Casimir bounds for Mn₁₂Cu₄ as a 4×4 grid

Sites 1…5, 8, 9, 12…16 are Mn²⁺ (s = 5/2); sites 6, 7, 10, 11 are Cu²⁺ (s = 1/2). H = Σ J Sᵢ·Sⱼ over 24 bonds (model values, cm⁻¹):
J = 40 on 6–7, 6–10, 7–11, 10–11
J = 20 on 2–6, 3–7, 5–6, 7–8, 9–10, 10–14, 11–12, 11–15
J = 3 on 1–2, 1–5, 2–3, 3–4, 4–8, 5–9, 8–12, 9–13, 12–16, 13–14, 14–15, 15–16
Bound E₀, the lowest of its 3.5×10¹⁰ energies, by splitting H into solvable pieces.

Bounds, including those in the coupled state's steps, are rounded outwards (lower ones down, upper ones up). Gaps, the slack and its shares come from the printed numbers.

If H is a sum of pieces, E₀ is at least the sum of their lowest eigenvalues. S(A) sums the spins on the sites A, so S(A)² = Σ s(s+1) + 2Σ Sᵢ·Sⱼ. Two such spins of sizes a and b, coupled to c (written a ⊗ b → c), have S(A)·S(B) = [c(c+1) − a(a+1) − b(b+1)]/2. Images are under the 8 symmetries generated by (1 4)(2 3)(5 8)(6 7)(9 12)(10 11)(13 16)(14 15) and (2 5)(3 9)(4 13)(7 10)(8 14)(12 15).

Minimizing each bond, E₀ ≥ −12×3×(5/2)×(5/2 + 1) − 8×20×(1/2)×(5/2 + 1) − 4×40×(1/2)×(1/2 + 1) = −715. That would need S₂·S(1,3,6) = −2×8.75 − 1.75 = −19.25, below its minimum −16.25.

A star is a site with some of its neighbours. A linear program shares the couplings among stars:
  20 S₆·S(2,5,7,10) ≥ −20×(1/2)×(6 + 1) = −70; likewise S₇·S(3,6,8,11), S₁₀·S(6,9,11,14) and S₁₁·S(7,10,12,15)
  1.5 S₁·S(2,5) ≥ −1.5×(5/2)×(5 + 1) = −22.5; likewise S₄·S(3,8), S₁₃·S(9,14) and S₁₆·S(12,15)
  1.5 S₂·S(1,3) ≥ −1.5×(5/2)×(5 + 1) = −22.5 [8 images]
Pairs in several pieces get their full J: 2×1.5 = 3 on 1–2, 2–3; 2×20 = 40 on 6–7 (and pairs equivalent by symmetry). So E₀ ≥ −4×70 − 4×22.5 − 8×22.5 = −550. Bicliques such as S(1,6)·S(2,5) gain nothing.

Any state's mean energy bounds E₀ from above. A collinear state with 2, 4, 5, 7, 10, 12, 13, 15 down satisfies every bond and gives −8×25 − 12×18.75 − 4×10 = −465. In a coupled state Sᵢ acts as gᵢS(A) (projection theorem), with g = 1 at first. Joining A to B adds the energy K times the product S(A)·S(B), where K = Σ J gᵢgⱼ over the bonds between them:
  Align S(1,6) to 3: g = 1/6 for s = 1/2 and 5/6 for s = 5/2.
  Align S(2,5) to 5: g = 1/2.
  Align S(3,8) to 5: g = 1/2.
  Align S(4,13) to 5: g = 1/2.
  Align S(9,14) to 5: g = 1/2.
  Align S(12,15) to 5: g = 1/2.
  S(3,8) with S₇, 5 ⊗ 1/2 → 9/2: product (24.75 − 30 − 0.75)/2 = −3, K = 2×20×(1/2) = 20, energy −60; g scales by (30 − 3)/24.75 = 12/11 and −1/11.
  S(3,7,8) with S₁₆, 9/2 ⊗ 5/2 → 7: product (56 − 24.75 − 8.75)/2 = 11.25, K = 0, energy 0; g scales by (24.75 + 11.25)/56 = 9/14 and 5/14.
  S(1,6) with S(2,5), 3 ⊗ 5 → 2: product (6 − 12 − 30)/2 = −18, K = 2×3×(1/2)×(5/6) + 2×20×(1/6)×(1/2) = 35/6, energy −105; g scales by (12 − 18)/6 = −1 and 2.
  S(9,14) with S₁₀, 5 ⊗ 1/2 → 9/2: product (24.75 − 30 − 0.75)/2 = −3, K = 2×20×(1/2) = 20, energy −60; g scales by (30 − 3)/24.75 = 12/11 and −1/11.
  S(1,2,5,6) with S(4,13), 2 ⊗ 5 → 7: product (56 − 6 − 30)/2 = 10, K = 0, energy 0; g scales by (6 + 10)/56 = 2/7 and 5/7.
  S(3,7,8,16) with S(9,10,14), 7 ⊗ 9/2 → 23/2: product (143.75 − 56 − 24.75)/2 = 31.5, K = 0, energy 0; g scales by (56 + 31.5)/143.75 = 14/23 and 9/23.
  S₁₁ with S(12,15), 1/2 ⊗ 5 → 9/2: product (24.75 − 0.75 − 30)/2 = −3, K = 2×20×(1/2) = 20, energy −60; g scales by (0.75 − 3)/24.75 = −1/11 and 12/11.
  S(1,2,4,5,6,13) with S(11,12,15), 7 ⊗ 9/2 → 23/2: product (143.75 − 56 − 24.75)/2 = 31.5, K = 0, energy 0; g scales by (56 + 31.5)/143.75 = 14/23 and 9/23.
  S(1,2,4,5,6,11,12,13,15) with S(3,7,8,9,10,14,16), 23/2 ⊗ 23/2 → 0: product (0 − 143.75 − 143.75)/2 = −143.75, K = 2×3×(4/23)×(54/253) + 6×3×(54/253)×(5/23) + 2×40×(−9/253)×(−2/69) + 2×40×(−9/253)×(−9/253) + 2×3×(54/253)×(54/253) > 1.51497, energy < −217.77.
So E₀ ≤ −3×60 − 105 − 217.77 = −502.77, with S = 0.

method | certified E₀ | relative gap to −529.20
24 bonds | ≥ −715.00 | 35%
+ 80 stars | ≥ −550.00 | 3.9%
+ 9 bicliques | ≥ −550.00 | 3.9%
+ mixtures of S(A)², S(B)², S(A)·S(B) on pairs, ≤ 6 connected sites, stars or bicliques (0.4 s) | ≥ −550.00 | 3.9%
SDP, ⟨O†O⟩ ≥ 0 for O linear in the spins (21 moments, <0.1 s) | ≥ −844.88 | 60%
SDP, O quadratic (931 moments, 2 s) | ≥ −530.52 | 0.25%
collinear | ≤ −465.00 | 12%
coupled | ≤ −502.77 | 5.0%
matrix-product state (80 multiplets kept, S = 0, 2 s) | ≤ −529.20 | 0

Uncertified ⟨Sᵢ·Sⱼ⟩, averaged over images, in the matrix-product state (coupled state in brackets): −7.24 (−6.88) on 1–2, −6.85 (−5.94) on 2–3, −1.44 (−1.50) on 2–6, −0.27 (−0.17) on 6–7. The last split's slack, −529.2 + 550 = 20.8, divides among its pieces by how far their means in that state (from unrounded correlations) exceed their minima:
piece | mean | minimum | share with images
1.5 S₂·S(1,3) | −21.14 | −22.5 | 52%
20 S₆·S(2,5,7,10) | −68.3 | −70 | 33%
1.5 S₁·S(2,5) | −21.73 | −22.5 | 15%